Casimir inequalities for the spin-(½, 3/2) Heisenberg dimerized J₁–J₂ chain

Each cell n ∈ ℤ has spins aₙ and bₙ of lengths ½ and 3/2 (ħ = 1), and

H = Σₙ [2 aₙ·bₙ + 3 bₙ·aₙ₊₁ + 4 (aₙ·aₙ₊₁ + bₙ·bₙ₊₁)].

Bound the ground-state energy per cell, e, in exact rationals by adding angular momenta.

Bounds and percentage ranges are rounded outwards (lower ends down, upper ends up), but a fraction's decimal after ≈ is rounded to the nearest. The gap and percentages come from the printed bounds.

Averaged over n, let x = ⟨aₙ·bₙ⟩, y = ⟨bₙ·aₙ₊₁⟩, z = ⟨aₙ·aₙ₊₁⟩ and u = ⟨bₙ·bₙ₊₁⟩, so that e = 2x + 3y + 4z + 4u. A block here is two groups of spins, with one coupling inside each and one between them. The pairs in a group of total length A add up to [A(A + 1) − Σs(s + 1)]/2, and groups of lengths A ≥ B have a scalar product in [−B(A + 1), AB]. A block's lowest level is a linear inequality on the means, and a linear program combines these.

Single bonds give x ≥ −5/4, y ≥ −5/4, z ≥ −3/4 and u ≥ −15/4, so e ≥ −5/2 − 15/4 − 3 − 15 = −97/4 = −24.25.

Blocks of three spins:
- With a₁ + a₂ of length 0 or 1, 2 b₁·(a₁ + a₂) + 5 a₁·a₂ is at least 0 − 15/4 = −15/4 or −5 + 5/4 = −15/4, so 2x + 2y + 5z ≥ −15/4 (the last optimum had −35/4).
- With a₁ + b₁ of length 1 or 2, 4 a₂·(a₁ + b₁) + a₁·b₁ is at least −4 − 5/4 = −21/4 or −6 + 3/4 = −21/4, so x + 4y + 4z ≥ −21/4 (was −37/4).
- (b₁ + a₂ + b₂)² ≥ 3/4 (spin ½ or more) puts its three pairs' sum at or above (3/4 − 2×15/4 − 3/4)/2, so x + y + u ≥ −15/4 (was −25/4).
- b₂·(b₁ + b₃) ≥ −3/2×(3 + 1), so u ≥ −3 (was −15/4).
Then e = (8/15)(2x + 2y + 5z) + (1/3)(x + 4y + 4z) + (3/5)(x + y + u) + (17/5)u ≥ −2 − 7/4 − 9/4 − 51/5 = −81/5 = −16.2. An optimal point is x = 3/20, y = −9/10, z = −9/20, u = −3.

Blocks of four spins:
- With a₂ + b₂ of length 1 or 2, 2 (b₁ + a₃)·(a₂ + b₂) + 3 a₂·b₂ is at least −6 − 15/4 = −39/4 or −12 + 9/4 = −39/4, so 3x + 4y + 2z + 2u ≥ −39/4 (was −201/20).
- b₂·(b₁ + a₃ + b₃) ≥ −3/2×(7/2 + 1), so y + 2u ≥ −27/4 (was −69/10).
Then e = (8/11)(2x + 2y + 5z) + (2/11)(3x + 4y + 2z + 2u) + (9/11)(y + 2u) + 2u ≥ −30/11 − 39/22 − 243/44 − 6 = −705/44 ≈ −16.0227. An optimal point is x = 3/44, y = −3/4, z = −21/44, u = −3. Such blocks of five or six gain nothing in x, y, z and u alone.

Bring in the uncoupled p = ⟨bₙ·aₙ₊₂⟩ and q = ⟨bₙ·bₙ₊₂⟩, which must cancel in the end:
- With b₁ + b₂ + a₃ of length ½, 3/2, 5/2 or 7/2, 3 a₂·(b₁ + b₂ + a₃) + b₁·b₂ + b₁·a₃ + b₂·a₃ is at least −9/4 − 15/4 = −6, −15/4 − 9/4 = −6, −21/4 + 1/4 = −5 or −27/4 + 15/4 = −3, so 3x + 4y + 3z + u + p ≥ −6.
- With b₁ + a₃ + b₃ of length ½, 3/2, 5/2 or 7/2, 7 b₂·(b₁ + a₃ + b₃) + 3 (b₁·a₃ + b₁·b₃ + a₃·b₃) is at least −35/4 − 45/4 = −20, −105/4 − 27/4 = −33, −147/4 + 3/4 = −36 or −189/4 + 45/4 = −36, so 3x + 7y + 14u + 3p + 3q ≥ −36.
- With a₃ + b₃ of length 1 or 2, −4 b₁·(a₃ + b₃) + 3 a₃·b₃ is at least −6 − 15/4 = −39/4 or −12 + 9/4 = −39/4, so 3x − 4p − 4q ≥ −39/4.
- a₂·(a₁ + b₁ + a₃) ≥ −½×(5/2 + 1), so y + 2z ≥ −7/4.
- a₂·(a₁ + a₃) ≥ −½×(1 + 1), so z ≥ −1/2.
- b₁·a₃ ≤ ½×3/2, so p ≤ 3/4.
Then e = (4/21)(3x + 4y + 3z + u + p) + (40/147)(3x + 7y + 14u + 3p + 3q) + (10/49)(3x − 4p − 4q) + (1/3)(y + 2z) + (58/21)z − (4/21)p ≥ −8/7 − 480/49 − 195/98 − 7/12 − 29/21 − 1/7 = −421/28 ≈ −15.0357. An optimal point is x = 5/28, y = −3/4, z = −1/2, u = −39/14, p = 3/4, q = 51/28.

Bring in the uncoupled r = ⟨aₙ·aₙ₊₂⟩, which must cancel in the end:
- With a₁ + b₁ + a₃ of length ½, 3/2 or 5/2, 5 a₂·(a₁ + b₁ + a₃) + a₁·b₁ + a₁·a₃ + b₁·a₃ is at least −15/4 − 9/4 = −6, −25/4 − 3/4 = −7 or −35/4 + 7/4 = −7, so x + 5y + 10z + p + r ≥ −7.
- With a₂ + a₃ of length 0 or 1, 2 (a₂ + a₃)·(a₁ + b₂ + a₄) + 7 a₂·a₃ is at least 0 − 21/4 = −21/4 or −7 + 7/4 = −21/4, so 2x + 2y + 11z + 4r ≥ −21/4.
- With a₁ + b₁ of length 1 or 2, −4 a₃·(a₁ + b₁) + a₁·b₁ is at least −2 − 5/4 = −13/4 or −4 + 3/4 = −13/4, so x − 4p − 4r ≥ −13/4.
- a₁·a₃ ≤ ½×½, so r ≤ 1/4.
Then e = (2/15)(x + 5y + 10z + p + r) + (1/6)(2x + 2y + 11z + 4r) + (2/7)(3x + 7y + 14u + 3p + 3q) + (3/14)(3x − 4p − 4q) + (1/30)(x − 4p − 4r) + (5/6)z − (2/3)r ≥ −14/15 − 7/8 − 72/7 − 117/56 − 13/120 − 5/12 − 1/6 = −119/8 = −14.875. An optimal point is x = 1/4, y = −5/8, z = −1/2, u = −23/8, p = 5/8, q = 2, r = 1/4.

All two-group blocks of up to six among seven consecutive spins (ordered a₁, b₁, a₂, …), with 12 unknowns, give e ≥ −2909/196 ≈ −14.8418 from 8 inequalities, a separate certificate that is not printed. The uncoupled p, q and r were picked with hindsight, by trying subsets of the means in this program's certificate.

From above, take products of blocks in which two groups at full length are coupled to their least total spin. The projection theorem gives the moments, and a bond between blocks has their product. Periods of 1, 2, 3 and 4 cells were searched.
- Single spins, repeated every two cells: point a₁, b₁ up and a₂, b₂ down. Then x = 3/4, y = −3/4, z = −1/4 and u = −9/4, so e ≤ −43/4 = −10.75.
- Pairs: nothing lower was found.
- Up to four spins, repeated every four cells: couple a₁ + b₁ + a₃ (spin 5/2) with a₂ to total spin 2, pointing up, so that, for example, ⟨b₁·a₂⟩ = −21/20, ⟨a₁·a₂⟩ = −7/20, ⟨bᶻ₁⟩ = 7/5, ⟨aᶻ₁⟩ = 7/15 and ⟨aᶻ₂⟩ = −1/3; couple b₂ + a₄ + b₄ (spin 7/2) with b₃ to total spin 2, pointing down, so that, for example, ⟨b₃·a₄⟩ = −27/28, ⟨b₂·b₃⟩ = −81/28, ⟨aᶻ₄⟩ = −3/7, ⟨bᶻ₂⟩ = −9/7 and ⟨bᶻ₃⟩ = 1. Then x = (2×3/4 + 3/7 + 7/15)/4 = 503/840, y = (−21/20 − 2×3/5 − 27/28)/4 = −45/56, z = (−2×7/20 − 2×1/5)/4 = −11/40 and u = (−2×9/5 − 2×81/28)/4 = −657/280, so e ≤ −9827/840 ≈ −11.6988.

Numerically, weighted clusters of 9 spins certify e ≥ −14.350 (0.8 s for the best cluster tried), and a matrix-product state of bond dimension 32 certifies e ≤ −13.787 (1 s). The gap between the rational bounds −2909/196 (from all two-group blocks) and −9827/840 is 3.14, about 23% of |e| ≈ 13.787. By the numerical bounds, the rational lower bound's own error is 15 to 34% of that gap.

The matrix-product state has x = 0.554, y = −0.793, z = −0.387, u = −2.742, p = 0.638, q = 1.788 and r = 0.176 (uncertified). Its excess over −119/8, which includes its own error, is the sum of each inequality's slack times its multiplier:

inequality | slack | multiplier | product
x + 5y + 10z + p + r ≥ −7 | 0.533 | 2/15 | 0.071
2x + 2y + 11z + 4r ≥ −21/4 | 1.219 | 1/6 | 0.203
3x + 7y + 14u + 3p + 3q ≥ −36 | 1.001 | 2/7 | 0.286
3x − 4p − 4q ≥ −39/4 | 1.708 | 3/14 | 0.366
x − 4p − 4r ≥ −13/4 | 0.548 | 1/30 | 0.018
z ≥ −1/2 | 0.113 | 5/6 | 0.094
r ≤ 1/4 | 0.074 | 2/3 | 0.049

These products, from the rounded means, add up to 1.087.